Where Temple's bound loses for ¹A′, ³A′ and ³A″ in LiH₂³⁺ (isosceles triangle with apex angle 120°, R = 2.5 bohr)

Two electrons move in the continuum around fixed nuclei: Li and H(2) are each a distance R from H(1), at an angle of 120°, where R = 2.5. In atomic units Ĥ = h₁ + h₂ + 1/r₁₂, with h = −∇²/2 − 3/r_Li − 1/r_H(1) − 1/r_H(2). Energies omit the nuclear repulsion, 1/2.5 + 3/2.5 + 3/4.33 ≈ 2.293. The point group is Cs, with Li at (1.32, 0, 0), H(1) at (−1.04, −0.82, 0) and H(2) at (−2.93, 0.82, 0). In each of the sectors ¹A′ (totally symmetric), ³A′ and ³A″ (transforming like z), the levels are E₀ ≤ E₁ ≤ …, with each multiplet counted once. How is a trial function's residual spread over kinetic energy, and what does weighting it gain?

Bounds are rounded outwards (lower ones and ρ down, upper ones up), and gaps and percentages come from the printed numbers. Gaps, w and w·m are rounded up, and shares of ‖r‖² down.

Certified lower bounds on the levels of h include −5.138 (1a′), −2.175 (2a′), −1.747 (3a′), −1.732 (1a″), −1.611 (4a′), −1.191 (2a″) and −1.014 (3a″). Their sums bound the levels of Ĥ, as the repulsion is positive. Bazley's projection, 1/r₁₂ ≥ (Q r₁₂ Q)⁻¹ with Q spanned by the pairs of 30 orbitals, restores part of it:

sector | some low configurations without repulsion | Bazley's E₀ ≥ | Bazley's E₁ ≥
¹A′ | (1a′)² −10.276, 1a′ 2a′ −7.313, 1a′ 3a′ −6.885 | −8.701 | −6.829
³A′ | 1a′ 2a′ −7.313, 1a′ 3a′ −6.885, 1a′ 4a′ −6.749 | −6.849 | −6.433
³A″ | 1a′ 1a″ −6.870, 1a′ 2a″ −6.329, 1a′ 3a″ −6.152 | −6.275 | −5.975

For a normalized ψ of K symmetrized correlated Gaussians, λ = ⟨Ĥ⟩ is an upper bound and r = (Ĥ − λ)ψ is the residual. If λ < ρ ≤ E₁, then (Ĥ − E₀)(Ĥ − ρ) ≥ 0, which gives Temple's E₀ ≥ λ − ‖r‖²/(ρ − λ). Even with half its kinetic energy, h is certified to stay above −10.9. So with T the electrons' kinetic energy and any s > 0, Ĥ + c ≥ (T + s)/2 for c = 21.8 + s/2. Dividing the product by Ĥ + c discounts the residual's short wavelengths, and gives the weighted bound E₀ ≥ λ − μ(ρ + c)/(ρ − λ) for a certified μ ≥ 2⟨r|(T + s)⁻¹|r⟩. Both norms are rounded up far enough to cover the rounding of λ.

Both norms come from m(t) = ⟨r|exp(−tT)|r⟩, in which kinetic energies above about 1/t are damped: ‖r‖² = m(0), and μ must be at least 2∫exp(−st)m(t)dt over t > 0. That integrand is convex, so trapezoids overestimate it, and any μ ≥ Σ w·m will do. The weight w is exp(−st) times the lengths of the intervals beside t, with 2/s for the unbounded one. Each sector's first table has m for several bases, and that sum for the largest, all rounded up. Its second compares some smaller bases' gaps with their error, estimated by the height δ of their λ above the best one.

¹A′ has ρ = −6.829, s = 5 and c = 24.3:

t | m, K = 8 | m, K = 32 | m, K = 128 | w | w·m
0 | 12.3 | 2.08 | 0.387 | 2.00×10⁻⁷ | 7.74×10⁻⁸
2×10⁻⁷ | not computed | not computed | 0.0714 | 1.00×10⁻⁶ | 7.14×10⁻⁸
1×10⁻⁶ | not computed | not computed | 0.0107 | 4.80×10⁻⁶ | 5.14×10⁻⁸
5×10⁻⁶ | not computed | 0.505 | 0.00176 | 1.90×10⁻⁵ | 3.35×10⁻⁸
2×10⁻⁵ | not computed | 0.187 | 0.000646 | 9.50×10⁻⁵ | 6.14×10⁻⁸
0.0001 | 4.41 | 0.0574 | 0.000197 | 0.000480 | 9.46×10⁻⁸
0.0005 | 1.27 | 0.0130 | 6.73×10⁻⁵ | 0.00190 | 1.28×10⁻⁷
0.002 | 0.386 | 0.00338 | 2.66×10⁻⁵ | 0.00941 | 2.51×10⁻⁷
0.01 | 0.0817 | 0.000821 | 6.85×10⁻⁶ | 0.0457 | 3.14×10⁻⁷
0.05 | 0.0122 | 0.000169 | 1.05×10⁻⁶ | 0.148 | 1.56×10⁻⁷
0.2 | 0.00241 | 2.87×10⁻⁵ | 1.56×10⁻⁷ | 0.203 | 3.17×10⁻⁸

The sum is at most 1.28×10⁻⁶. With μ = 1.28×10⁻⁶ and λ = −8.5466791 the gap is 1.28×10⁻⁶·17.471/1.7176791 ≤ 0.0000131, against Temple's 0.387/1.7176791 ≤ 0.226. So E₀ ∈ [−8.5466922, −8.5466791].

K | λ | δ | ‖r‖² | μ | Temple gap/δ | weighted gap/δ
1 | −7.773 | 0.774 | 40.3 | 1.35 | 55 | 32
2 | −8.354 | 0.193 | 35.9 | 0.395 | 122 | 23
4 | −8.500 | 0.0467 | 23.0 | 0.107 | 295 | 24

³A′ has ρ = −6.433, s = 5 and c = 24.3:

t | m, K = 16 | m, K = 64 | m, K = 256 | w | w·m
0 | 7.55 | 1.49 | 0.375 | 1.00×10⁻⁶ | 3.75×10⁻⁷
1×10⁻⁶ | not computed | not computed | 0.0377 | 5.00×10⁻⁶ | 1.89×10⁻⁷
5×10⁻⁶ | not computed | not computed | 0.00849 | 1.90×10⁻⁵ | 1.62×10⁻⁷
2×10⁻⁵ | not computed | 0.201 | 0.00228 | 9.50×10⁻⁵ | 2.17×10⁻⁷
0.0001 | 2.71 | 0.0808 | 0.000702 | 0.000480 | 3.37×10⁻⁷
0.0005 | 0.895 | 0.0208 | 0.000253 | 0.00190 | 4.81×10⁻⁷
0.002 | 0.380 | 0.00667 | 0.000105 | 0.00941 | 9.89×10⁻⁷
0.01 | 0.110 | 0.00156 | 3.11×10⁻⁵ | 0.0457 | 1.43×10⁻⁶
0.05 | 0.0193 | 0.000316 | 6.32×10⁻⁶ | 0.148 | 9.36×10⁻⁷
0.2 | 0.00397 | 6.56×10⁻⁵ | 9.77×10⁻⁷ | 0.203 | 1.99×10⁻⁷

The sum is at most 5.32×10⁻⁶. With μ = 5.32×10⁻⁶ and λ = −6.838154 the gap is 5.32×10⁻⁶·17.867/0.405154 ≤ 0.000235, against Temple's 0.375/0.405154 ≤ 0.926. So E₀ ∈ [−6.838389, −6.838154].

K | λ | δ | ‖r‖² | μ | Temple gap/δ | weighted gap/δ
2 | −6.627 | 0.211 | 23.8 | 0.334 | 581 | 146
4 | −6.766 | 0.0722 | 16.9 | 0.0962 | 703 | 71
8 | −6.806 | 0.0322 | 11.4 | 0.0443 | 949 | 66

³A″ has ρ = −5.975, s = 5 and c = 24.3:

t | m, K = 16 | m, K = 64 | m, K = 256 | w | w·m
0 | 4.33 | 1.03 | 0.387 | 5.00×10⁻⁶ | 1.94×10⁻⁶
5×10⁻⁶ | not computed | not computed | 0.0144 | 2.00×10⁻⁵ | 2.88×10⁻⁷
2×10⁻⁵ | not computed | 0.0785 | 0.00508 | 9.50×10⁻⁵ | 4.83×10⁻⁷
0.0001 | 0.751 | 0.0249 | 0.00163 | 0.000480 | 7.83×10⁻⁷
0.0005 | 0.254 | 0.00787 | 0.000536 | 0.00190 | 1.02×10⁻⁶
0.002 | 0.0960 | 0.00308 | 0.000221 | 0.00941 | 2.08×10⁻⁶
0.01 | 0.0262 | 0.000989 | 6.97×10⁻⁵ | 0.0457 | 3.19×10⁻⁶
0.05 | 0.00670 | 0.000274 | 1.84×10⁻⁵ | 0.148 | 2.73×10⁻⁶
0.2 | 0.00152 | 6.08×10⁻⁵ | 4.31×10⁻⁶ | 0.203 | 8.75×10⁻⁷

The sum is at most 1.34×10⁻⁵. With μ = 1.34×10⁻⁵ and λ = −6.259622 the gap is 1.34×10⁻⁵·18.325/0.284622 ≤ 0.000863, against Temple's 0.387/0.284622 ≤ 1.36. So E₀ ∈ [−6.260485, −6.259622].

K | λ | δ | ‖r‖² | μ | Temple gap/δ | weighted gap/δ
2 | −6.070 | 0.190 | 23.0 | 0.309 | 1274 | 314
4 | −6.202 | 0.0576 | 16.5 | 0.0873 | 1262 | 122
8 | −6.243 | 0.0166 | 8.83 | 0.0207 | 1985 | 85

At most 2.72 m(t) of ‖r‖² can lie at kinetic energies T < 1/t, so the rest lies higher. That share is shown for the largest basis, using a lower bound on its ‖r‖². The table also gives the factors by which the error and the two norms fall as K grows, and the enclosure's width relative to the ionization energy (the ion's ground energy, from a separate trial function, less this level's upper bound: −5.132 + 8.546 = 3.414 for ¹A′, −5.132 + 6.838 = 1.706 for ³A′, −5.132 + 6.259 = 1.127 for ³A″).

sector | share of ‖r‖² | K | δ falls by | μ by | ‖r‖² by | width | seconds for the largest basis
¹A′ | 1 − 2.72·0.0107/0.386 ≥ 92% at T > 1000000 | 1 → 4 | 17 | 13 | 1.8 | 0.00038% | 6.4
³A′ | 1 − 2.72·0.0377/0.374 ≥ 72% at T > 1000000 | 2 → 8 | 6.6 | 7.5 | 2.1 | 0.014% | 22
³A″ | 1 − 2.72·0.0144/0.386 ≥ 89% at T > 200000 | 2 → 8 | 11 | 15 | 2.6 | 0.077% | 35